Two-electron density-matrix bounds for SCHCHO, (6e, 6o)

The model geometry is planar Cs, with these bond lengths in Å: C1–S 1.61; C1–C2 1.49; C2–O 1.20; C1–H1 1.10; C2–H2 1.11. Angles: S–C1–C2 122°, O–C2–C1 122°, H1–C1–C2 115°, H2–C2–C1 115°. Dihedral: S–C1–C2–O 180°. H is the Coulomb Hamiltonian of 6 electrons in the 6 natural orbitals of a ¹A′ CASSCF/cc-pVDZ solution, with 16 inner orbitals (15 a′, 1 a″) kept full. This finite model is defined by its integrals in double precision, and its lower bounds say nothing about the continuum.

Orbitals (Cs labels; main atomic weights):
1 (a′): σ(C1–S); S 3p 51%, C1 2p 34%
2 (a″): π(C–S, C–C, C–O); O 2p 32%, C2 2p 30%, C1 2p 21%
3 (a″): π(C1–S, C2–O); S 3p 40%, O 2p 30%
4 (a″): π*(C1–S, C2–O); S 3p 32%, C1 2p 26%, O 2p 21%
5 (a″): π*(C–S, C–C, C–O); C2 2p 39%, C1 2p 30%
6 (a′): σ*(C1–S); S 3p 41%, C1 2p 25%, C1 2s 18%

The determinant Φ with occupations |222000⟩ lies at −549.2598 hartree. E is H's lowest singlet eigenvalue, in millihartree (mEh) from there, and −E will be called the correlation energy. How closely does each positivity condition bound E, and what does it forbid?

Energy bounds are rounded outwards (lower ones down, upper ones up). The gaps and percentages that follow come from the printed numbers, and are rounded down where marked ≥.

⟨H⟩ is linear in the one- and two-electron density matrices (the moments), so its minimum under conditions that every state obeys is a lower bound, here certified in interval arithmetic. The minimizing moments are called the optimum. With annihilators a, occupations n = a†a and their total N, ⟨B†B⟩ ≥ 0 for any linear combination B of monomials aa (D), a†a† (Q) or a†a (G). For aaa (T1) or a†aa (T2), the three-electron terms cancel in ⟨B†B + BB†⟩ ≥ 0. The moments are spin-invariant, and obey the sum rules ⟨X(N − 6)⟩ = ⟨XS_z⟩ = 0 for X = 1 or a†a. So the 6 electrons form 6 singlet and 9 triplet pairs, as do the 6 holes. The 204 distinct moments fill blocks of these sizes.
operators | A′ | A″
D, Q, spin 0 | 13 | 8
D, Q, spin 1 | 7 | 8
G, spin 0 | 20 | 16
G, spin 1 | 20 | 16
T1, spin 1/2 | 34 | 36
T1, spin 3/2 | 12 | 8
T2, spin 1/2 | 104 | 112
T2, spin 3/2 | 46 | 44

H couples Φ by V = 140 mEh to a function with occupations |211110⟩ that lies Δ = 1082 above it, so those two alone reach about Δ/2 − √(V² + Δ²/4) = −18. Full CI (95 ¹A′ functions) gives a state Ψ with the leading weights |222000⟩ 0.904, |211110⟩ 0.031, |220200⟩ 0.024, |202200⟩ 0.0089, |202020⟩ 0.0055, |022002⟩ 0.0047 and occupations 1.976, 1.929, 1.899, 0.111, 0.062, 0.024. Ψ proves E ≤ −93.5111 and is numerically exact, so a lower bound's gap to that is its own slack. Among cheaper upper bounds, CISD (31 functions) gives −88.2, CISDT (64 functions) gives −88.6 and CISDTQ (89 functions) gives −93.423.

In the ladder, Pauli caps each spin orbital at one electron. An eigenvalue is the least value of a condition's mean square over B with coefficients of norm 1, and the last column has those below −10⁻⁵ of the next two conditions, at each optimum.
conditions | E ≥ | gap | gap over −E | seconds | eigenvalues
D | −2255 | 2161.4889 | 2311% | 0.01 | Q −2.0, G −6.0
D+Pauli | −1443 | 1349.4889 | 1443% | 0.02 | Q −1.0, G −3.9
DQ | −245.4 | 151.8889 | 162% | 0.02 | G −0.93, T1 −0.21
DG | −98.47 | 4.9589 | 5.3% | 0.03 | Q −0.019, T1 −0.018
DQG | −96.89 | 3.3789 | 3.6% | 0.04 | T1 −0.0053, T2 −0.0074
DQG+T1 | −94.449 | 0.9379 | 1.0% | 0.08 | T2 −0.0016
DQG+T2 | −93.6269 | 0.1158 | 0.12% | 0.3 | T1 −0.00001
DQG+T1+T2 | −93.6250 | 0.1139 | 0.12% | 0.4 | –

D alone lets orbital 1 [σ(C1–S)] hold 2.99 electrons, and Pauli closes 38% of the D gap.

The D+Pauli optimum violates Q, for example on orbital 1 [σ(C1–S)]. For B = a†₁↑a†₁↓, B†B = (1−n₁↑)(1−n₁↓) = 1 − n₁↑ − n₁↓ + n₁↑n₁↓ has the mean 0.006 in Ψ, but −0.993 in that optimum. In all, Q closes 89% of the D+Pauli gap. Imposing this inequality alone gives E ≥ −1147, or 25% of the gain from Q.

The DQ optimum violates G, for example on orbitals 1 [σ(C1–S)], 2 [π(C–S, C–C, C–O)], 3 [π(C1–S, C2–O)], 4 [π*(C1–S, C2–O)], 5 [π*(C–S, C–C, C–O)] and 6 [σ*(C1–S)]. Take B₁ = a†₄↓a₂↓, B₂ = a†₅↓a₃↓ and B₃ = a†₁↑a₆↑.
rounded mean of | Ψ | DQ
B₁†B₁ = n₂↓(1−n₄↓) = n₂↓ − n₂↓n₄↓ | 0.931 | 0.910
B₂†B₂ = n₃↓(1−n₅↓) = n₃↓ − n₃↓n₅↓ | 0.936 | 0.908
B₃†B₃ = (1−n₁↑)n₆↑ = n₆↑ − n₁↑n₆↑ | 0.011 | 0.090
B₁†B₂ = a†₂↓a₄↓a†₅↓a₃↓ = −a†₂↓a†₅↓a₄↓a₃↓ | −0.017 | 0.000
B₁†B₃ = a†₂↓a₄↓a†₁↑a₆↑ = −a†₁↑a†₂↓a₆↑a₄↓ | 0.031 | 0.303
B₂†B₃ = a†₃↓a₅↓a†₁↑a₆↑ = −a†₁↑a†₃↓a₆↑a₅↓ | −0.032 | −0.298
For B = B₁ − B₂ − 3B₃, the last column gives ⟨B†B⟩ = 0.910 + 0.908 + 9×0.090 − 2×0.000 − 6×0.303 − 6×0.298 = −0.978, against 1.622 in Ψ. In all, G closes 98% of the DQ gap. Imposing this 3×3 block alone gives E ≥ −243.6, or 1.2% of the gain from G.

The DG optimum violates Q, for example on orbitals 2 [π(C–S, C–C, C–O)], 3 [π(C1–S, C2–O)], 4 [π*(C1–S, C2–O)] and 5 [π*(C–S, C–C, C–O)]. Take B₁ = a†₅↑a†₅↓, B₂ = a†₄↑a†₄↓, B₃ = a†₃↑a†₃↓ and B₄ = a†₂↑a†₂↓.
rounded mean of | Ψ | DG
B₁†B₁ = (1−n₅↑)(1−n₅↓) = 1 − n₅↑ − n₅↓ + n₅↑n₅↓ | 0.950 | 0.953
B₂†B₂ = (1−n₄↑)(1−n₄↓) = 1 − n₄↑ − n₄↓ + n₄↑n₄↓ | 0.924 | 0.925
B₃†B₃ = (1−n₃↑)(1−n₃↓) = 1 − n₃↑ − n₃↓ + n₃↑n₃↓ | 0.031 | 0.036
B₄†B₄ = (1−n₂↑)(1−n₂↓) = 1 − n₂↑ − n₂↓ + n₂↑n₂↓ | 0.017 | 0.016
B₁†B₂ = a₅↓a₅↑a†₄↑a†₄↓ = a†₄↑a†₄↓a₅↓a₅↑ | 0.017 | 0.022
B₁†B₃ = a₅↓a₅↑a†₃↑a†₃↓ = a†₃↑a†₃↓a₅↓a₅↑ | −0.066 | −0.065
B₁†B₄ = a₅↓a₅↑a†₂↑a†₂↓ = a†₂↑a†₂↓a₅↓a₅↑ | −0.077 | −0.102
B₂†B₃ = a₄↓a₄↑a†₃↑a†₃↓ = a†₃↑a†₃↓a₄↓a₄↑ | −0.152 | −0.180
B₂†B₄ = a₄↓a₄↑a†₂↑a†₂↓ = a†₂↑a†₂↓a₄↓a₄↑ | −0.093 | −0.092
B₃†B₄ = a₃↓a₃↑a†₂↑a†₂↓ = a†₂↑a†₂↓a₃↓a₃↑ | 0.019 | 0.014
For B = B₁ + B₂ + 4B₃ + 4B₄, the last column gives ⟨B†B⟩ = 0.953 + 0.925 + 16×0.036 + 16×0.016 + 2×0.022 − 8×0.065 − 8×0.102 − 8×0.180 − 8×0.092 + 32×0.014 = −0.310, against 0.180 in Ψ. In all, Q closes 32% of the DG gap. Imposing this 4×4 block alone gives E ≥ −98.45, or 1.3% of the gain from Q. All of Q on these 4 orbitals gives E ≥ −98.20, or 17% of that gain.

The DQG optimum violates T1, for example on orbitals 1 [σ(C1–S)], 3 [π(C1–S, C2–O)] and 6 [σ*(C1–S)]. For B = a₆↑a₃↓a₁↑ (braces are anticommutators), {B†, B} = n₁↑n₃↓n₆↑ + (1−n₁↑)(1−n₃↓)(1−n₆↑) = 1 − n₁↑ − n₃↓ − n₆↑ + n₁↑n₃↓ + n₁↑n₆↑ + n₃↓n₆↑ has the mean 0.001 in Ψ, but −0.002 in that optimum. In all, T1 closes 72% of the DQG gap. Imposing this inequality alone gives E ≥ −96.85, or 1.6% of the gain from T1. All of T1 on these 3 orbitals gives E ≥ −96.82, or 2.9% of that gain.

The DQG optimum violates T2, for example on orbitals 1 [σ(C1–S)], 4 [π*(C1–S, C2–O)] and 6 [σ*(C1–S)]. For B = a†₄↓a₆↑a₁↑, {B†, B} = n₁↑(1−n₄↓)n₆↑ + (1−n₁↑)n₄↓(1−n₆↑) = n₄↓ − n₁↑n₄↓ + n₁↑n₆↑ − n₄↓n₆↑ has the mean 0.001 in Ψ, but −0.002 in that optimum. In all, T2 closes 97% of the DQG gap. Imposing this inequality alone gives E ≥ −96.86, or 0.9% of the gain from T2. All of T2 on these 3 orbitals gives E ≥ −96.84, or 1.5% of that gain.

T2 closes 88% of the DQG+T1 gap. Its eigenvalue −0.0016 at that optimum belongs to B = 0.33 n₅↓a₂↑ + 0.30 n₅↑a₂↑ − 0.21 n₂↓a₂↑ − 0.21 a†₄↓a₅↓a₃↑ − 0.20 a†₂↓a₃↓a₃↑ + …

The optima's moments, here and above, are uncertified. In this selection, n with no arrow counts both spins, and S is an orbital's spin.
rounded mean of | Ψ | DQG+T1+T2 | DQG+T1 | DQG | DQ
n₁ | 1.976 | 1.975 | 1.974 | 1.973 | 1.820
n₂ | 1.929 | 1.929 | 1.928 | 1.927 | 1.820
n₃ | 1.899 | 1.899 | 1.898 | 1.889 | 1.817
n₄ | 0.111 | 0.111 | 0.113 | 0.121 | 0.180
n₅ | 0.062 | 0.062 | 0.062 | 0.064 | 0.183
n₆ | 0.024 | 0.025 | 0.025 | 0.026 | 0.180
a†₄↑a†₄↓a₃↓a₃↑ | −0.152 | −0.153 | −0.153 | −0.174 | −0.108
a†₄↑a†₄↓a₂↓a₂↑ | −0.093 | −0.093 | −0.095 | −0.096 | −0.201
a†₅↑a†₅↓a₂↓a₂↑ | −0.077 | −0.077 | −0.076 | −0.095 | −0.056
S₄·S₅ | −0.024 | −0.024 | −0.023 | −0.020 | 0.006
S₂·S₃ | −0.023 | −0.023 | −0.023 | −0.018 | 0.007

So −93.6250 ≤ E ≤ −93.5111. CISD provably holds at least 88.2/96.89 ≥ 91.0% of the correlation energy by DQG, and 88.2/93.6250 ≥ 94.2% by DQG+T1+T2.